The anatomy of a DQG certificate for fulminic acid (HCNO), (10e, 10o)

The model geometry is linear, with these bond lengths in Å: C–N 1.16; N–O 1.19; C–H 1.07. H is the Coulomb Hamiltonian of 10 electrons in the 10 natural orbitals of a ¹A₁ CASSCF/cc-pVDZ solution, with 6 inner orbitals (4 a₁, 1 b₁, 1 b₂) kept full. This finite model is defined by its integrals in double precision, and its lower bounds say nothing about the continuum.

Orbitals (C2v labels; main atomic weights):
1 (a₁): σ(C–N, N–O); N 2s 48%, O 2p 33%
2 (a₁): σ(C–N, N–O, C–H); N 2p 35%, C 2s 34%, O 2p 15%
3 (a₁): σ(C–N, C–H); C 2p 45%, H 1s 25%
4 (b₁), 5 (b₂): π(C–N); C 2p 51%, N 2p 46%
6 (b₁), 7 (b₂): π*(C–N, N–O); C 2p 47%, N 2p 41%
8 (a₁): σ*(C–N, C–H); C 2s 43%, N 2s 25%, H 1s 21%
9 (a₁): σ*(N–O, C–H); O 2p 25%, H 1s 20%, N 2s 19%
10 (a₁): σ*(C–N, N–O, C–H); C 2p 33%, N 2p 26%, H 1s 18%

The determinant Φ with occupations |2222200000⟩ lies at −167.6401 hartree. E is H's lowest singlet eigenvalue, in millihartree (mEh) from there, and −E will be called the correlation energy. Which spin and symmetry blocks of the D, Q and G conditions carry the lower bound, and which squares hold its slack?

Energy bounds are rounded outwards (lower ones down, upper ones up). The gaps and percentages that follow come from the printed numbers, except the channels' shares in Φ and Ψ, which are rounded to add up to 100%.

⟨H⟩ is linear in the one- and two-electron density matrices (the moments), so its minimum under conditions that every state obeys is a lower bound, here certified in interval arithmetic. The minimizing moments are called the optimum. With annihilators a, occupations n = a†a and their total N, ⟨B†B⟩ ≥ 0 for any linear combination B of monomials aa (D), a†a† (Q) or a†a (G). For aaa (T1) or a†aa (T2), the three-electron terms cancel in ⟨B†B + BB†⟩ ≥ 0. T2′ is ⟨B†B + CC†⟩ ≥ 0, where C is of type a†aa and B adds single annihilators to it. The moments are spin-invariant, and obey the sum rules ⟨X(N − 10)⟩ = ⟨XS_z⟩ = 0 for X = 1 or a†a. So the 10 electrons form 15 singlet and 30 triplet pairs, as do the 10 holes. The singlet operators are P(p,q) = (a_p↑a_q↓ + a_q↑a_p↓)/√2, P(p,p) = a_p↑a_p↓ and C(p,q) = (a†_p↑a_q↑ + a†_p↓a_q↓)/√2, and the triplets are represented by R(p,q) = a_p↑a_q↑ and M(p,q) = a†_p↑a_q↓. Each condition thus splits into a singlet and a triplet channel, which are matrices with a row for each operator.

Full CI (5,180 ¹A₁ functions) gives a state Ψ with the leading weights |2222200000⟩ 0.916, |2221111000⟩ 0.017, |2220220000⟩ 0.014, |2222002000⟩ 0.014, |2121210100⟩ 0.0023, |2122101100⟩ 0.0023 and occupations 1.984, 1.981, 1.979, 1.940, 1.940, 0.060, 0.060, 0.027, 0.017, 0.012. Ψ proves E ≤ −166.352 and is numerically exact, so a lower bound's gap to that is its own slack. DQG gives E ≥ −192.5 in 0.6 s, a gap of 26.148 mEh, or 16% of the correlation energy.

The multipliers found write H − L = Σ w B†B, with L the bound and w ≥ 0 in mEh, up to the sum rules and the spin average. So in Φ the squares add up to −L = 192.5 mEh. These are the largest, with the leading terms of each normalized B (all such details are uncertified).
block | terms of B that annihilate Φ | its other terms | w | ⟨B†B⟩ in Φ | product
G singlet A₁ | 0.35 C(4,6) − 0.35 C(5,7) + 0.31 C(3,10) + … | −0.20 C(1,1) + 0.14 C(6,4) − 0.14 C(7,5) + 0.13 C(3,3) + 0.05 C(10,3) + … | 2082 | 0.046 | 95.8
G triplet A₁ | 0.54 M(2,8) − 0.53 M(3,9) + 0.34 M(3,10) + … | −0.07 M(6,4) + 0.07 M(7,5) + 0.05 M(9,3) − 0.04 M(8,2) + 0.04 M(8,3) + … | 754 | 0.018 | 13.6
G triplet A₁ | 0.58 M(1,9) − 0.45 M(2,9) − 0.35 M(2,10) + … | 0.05 M(6,4) − 0.05 M(7,5) − 0.04 M(9,1) + 0.04 M(9,2) + 0.03 M(9,3) + … | 1010 | 0.012 | 12.1
G singlet A₁ | 0.38 C(1,9) − 0.35 C(2,9) − 0.32 C(2,10) + … | −0.12 C(1,1) + 0.07 C(4,4) + 0.07 C(5,5) − 0.04 C(2,2) + 0.04 C(9,1) + … | 1225 | 0.0091 | 11.1
That is 69% of the sum.

In Ψ they add up to the gap, and the bound would be exact if every B annihilated Ψ. These are the largest there.
block | terms of B that annihilate Φ | its other terms | w | ⟨B†B⟩ in Ψ | product
G singlet A₁ | 0.35 C(4,6) − 0.35 C(5,7) + 0.31 C(3,10) + … | −0.20 C(1,1) + 0.14 C(6,4) − 0.14 C(7,5) + 0.13 C(3,3) + 0.05 C(10,3) + … | 2082 | 0.00084 | 1.75
G singlet B₁ | 0.55 C(1,6) + 0.50 C(4,8) + 0.29 C(4,10) + … | 0.05 C(6,1) + 0.04 C(8,4) − 0.02 C(9,4) − 0.02 C(6,3) + … | 518 | 0.0025 | 1.30
G singlet B₂ | 0.55 C(1,7) − 0.50 C(5,8) − 0.29 C(5,10) + … | 0.05 C(7,1) − 0.04 C(8,5) + 0.02 C(9,5) − 0.02 C(7,3) + … | 518 | 0.0025 | 1.30
G singlet B₁ | 0.46 C(2,6) + 0.43 C(6,8) + 0.36 C(4,8) + … | 0.04 C(8,4) + 0.03 C(6,2) − 0.03 C(6,3) + 0.01 C(9,4) + … | 442 | 0.0024 | 1.06
That is 21% of the sum.

Each channel's share of those two sums, over all its squares before rounding, and the bound without it:
channel | rows | in Φ | in Ψ | E ≥ without it | factor on the gap
D singlet | 55 | 5% | 5% | −198.9 | ×1.24
D triplet | 45 | < 1% | 3% | −193.3 | ×1.03
Q singlet | 55 | 7% | 10% | −201.6 | ×1.35
Q triplet | 45 | < 1% | 7% | −193.8 | ×1.05
G singlet | 100 | 70% | 56% | −1877 | ×65.4
G triplet | 100 | 18% | 19% | −212.5 | ×1.76

Without the G singlet, the optimum violates G, for example on orbitals 4, 5 [π(C–N)] and 6, 7 [π*(C–N, N–O)]. Take B₁ = a†₇↑a₅↑, B₂ = a†₄↑a₆↑ and B₃ = a†₄↓a₆↓.
rounded mean of | Ψ | optimum
B₁†B₁ = n₅↑(1−n₇↑) = n₅↑ − n₅↑n₇↑ | 0.967 | 0.618
B₂†B₂ = (1−n₄↑)n₆↑ = n₆↑ − n₄↑n₆↑ | 0.027 | 0.230
B₃†B₃ = (1−n₄↓)n₆↓ = n₆↓ − n₄↓n₆↓ | 0.027 | 0.230
B₁†B₂ = a†₅↑a₇↑a†₄↑a₆↑ = a†₄↑a†₅↑a₇↑a₆↑ | 0.047 | 0.428
B₁†B₃ = a†₅↑a₇↑a†₄↓a₆↓ = a†₄↓a†₅↑a₇↑a₆↓ | 0.077 | 0.435
B₂†B₃ = a†₆↑a₄↑a†₄↓a₆↓ = −a†₄↓a†₆↑a₆↓a₄↑ | 0.009 | −0.035
For B = B₁ − B₂ − B₃, the last column gives ⟨B†B⟩ = 0.618 + 0.230 + 0.230 − 2×0.428 − 2×0.435 − 2×0.035 = −0.718, against 0.791 in Ψ.

Without the G triplet, the optimum violates G, for example on orbitals 2 [σ(C–N, N–O, C–H)], 4 [π(C–N)], 6 [π*(C–N, N–O)] and 9 [σ*(N–O, C–H)]. Take B₁ = a†₆↑a₄↓, B₂ = a†₄↑a₆↓ and B₃ = a†₂↑a₉↓.
rounded mean of | Ψ | optimum
B₁†B₁ = n₄↓(1−n₆↑) = n₄↓ − n₄↓n₆↑ | 0.9580 | 0.9539
B₂†B₂ = (1−n₄↑)n₆↓ = n₆↓ − n₄↑n₆↓ | 0.0177 | 0.0254
B₃†B₃ = (1−n₂↑)n₉↓ = n₉↓ − n₂↑n₉↓ | 0.0026 | 0.0072
B₁†B₂ = a†₄↓a₆↑a†₄↑a₆↓ = −a†₄↑a†₄↓a₆↓a₆↑ | 0.1198 | 0.1486
B₁†B₃ = a†₄↓a₆↑a†₂↑a₉↓ = −a†₂↑a†₄↓a₉↓a₆↑ | 0.0106 | 0.0466
B₂†B₃ = a†₆↓a₄↑a†₂↑a₉↓ = −a†₂↑a†₆↓a₉↓a₄↑ | 0.0026 | 0.0004
For B = B₁ − 5B₂ − 4B₃, the last column gives ⟨B†B⟩ = 0.9539 + 25×0.0254 + 16×0.0072 − 10×0.1486 − 8×0.0466 + 40×0.0004 = −0.1387, against 0.2633 in Ψ.

Without the Q singlet, the optimum violates Q, for example on orbitals 2 [σ(C–N, N–O, C–H)], 4 [π(C–N)] and 6 [π*(C–N, N–O)]. Take B₁ = a†₆↑a†₆↓, B₂ = a†₄↑a†₄↓ and B₃ = a†₂↑a†₂↓.
rounded mean of | Ψ | optimum
B₁†B₁ = (1−n₆↑)(1−n₆↓) = 1 − n₆↑ − n₆↓ + n₆↑n₆↓ | 0.957 | 0.956
B₂†B₂ = (1−n₄↑)(1−n₄↓) = 1 − n₄↑ − n₄↓ + n₄↑n₄↓ | 0.016 | 0.014
B₃†B₃ = (1−n₂↑)(1−n₂↓) = 1 − n₂↑ − n₂↓ + n₂↑n₂↓ | 0.002 | 0.001
B₁†B₂ = a₆↓a₆↑a†₄↑a†₄↓ = a†₄↑a†₄↓a₆↓a₆↑ | −0.120 | −0.132
B₁†B₃ = a₆↓a₆↑a†₂↑a†₂↓ = a†₂↑a†₂↓a₆↓a₆↑ | −0.013 | −0.054
B₂†B₃ = a₄↓a₄↑a†₂↑a†₂↓ = a†₂↑a†₂↓a₄↓a₄↑ | 0.003 | −0.005
For B = B₁ + 4B₂ + 4B₃, the last column gives ⟨B†B⟩ = 0.956 + 16×0.014 + 16×0.001 − 8×0.132 − 8×0.054 − 32×0.005 = −0.452, against 0.277 in Ψ.

Without the D singlet, the optimum violates D, for example on orbitals 4 [π(C–N)], 6 [π*(C–N, N–O)] and 10 [σ*(C–N, N–O, C–H)]. Take B₁ = a₄↓a₄↑, B₂ = a₆↓a₆↑ and B₃ = a₁₀↓a₁₀↑.
rounded mean of | Ψ | optimum
B₁†B₁ = n₄↑n₄↓ | 0.956 | 0.951
B₂†B₂ = n₆↑n₆↓ | 0.016 | 0.017
B₃†B₃ = n₁₀↑n₁₀↓ | 0.001 | 0.000
B₁†B₂ = a†₄↑a†₄↓a₆↓a₆↑ | −0.120 | −0.132
B₁†B₃ = a†₄↑a†₄↓a₁₀↓a₁₀↑ | −0.003 | −0.026
B₂†B₃ = a†₆↑a†₆↓a₁₀↓a₁₀↑ | 0.001 | −0.005
For B = B₁ + 4B₂ + 4B₃, the last column gives ⟨B†B⟩ = 0.951 + 16×0.017 + 16×0.000 − 8×0.132 − 8×0.026 − 32×0.005 = −0.201, against 0.276 in Ψ.

Without the Q triplet, the optimum violates Q, for example on orbitals 4, 5 [π(C–N)] and 6, 7 [π*(C–N, N–O)]. Take B₁ = a†₆↑a†₇↑ and B₂ = a†₄↑a†₅↑.
rounded mean of | Ψ | optimum
B₁†B₁ = (1−n₆↑)(1−n₇↑) = 1 − n₆↑ − n₇↑ + n₆↑n₇↑ | 0.94402 | 0.93522
B₂†B₂ = (1−n₄↑)(1−n₅↑) = 1 − n₄↑ − n₅↑ + n₄↑n₅↑ | 0.00363 | 0.00261
B₁†B₂ = a₇↑a₆↑a†₄↑a†₅↑ = a†₄↑a†₅↑a₇↑a₆↑ | 0.04696 | 0.05212
In the last column the cross term's size exceeds the Cauchy–Schwarz limit √(0.93522×0.00261) = 0.04941. For B = B₁ − 15B₂, ⟨B†B⟩ = 0.93522 + 225×0.00261 − 30×0.05212 = −0.04113, against 0.35197 in Ψ.

Dropping a single symmetry block of G gives these lower bounds, and factors on the gap.
symmetry | rows | singlet | triplet
A₁ | 44 | −1874 (×65.3) | −211.8 (×1.74)
A₂ | 8 | −197.3 (×1.18) | −192.6 (×1.00)
B₁ | 24 | −204.9 (×1.47) | −192.7 (×1.01)
B₂ | 24 | −204.9 (×1.47) | −192.7 (×1.01)

Adding three-index channels to DQG, one at a time:
added | rows | E ≥ | gap closed | seconds
T1 doublet | 330 | −175.96 | 63% | 1.2
T1 quartet | 120 | −189.2 | 13% | 0.6
T2′ doublet | 1010 | −167.417 | 96% | 7.6
T2′ quartet | 450 | −177.48 | 57% | 1.5
all four | 1910 | −167.417 | 96% | 9.8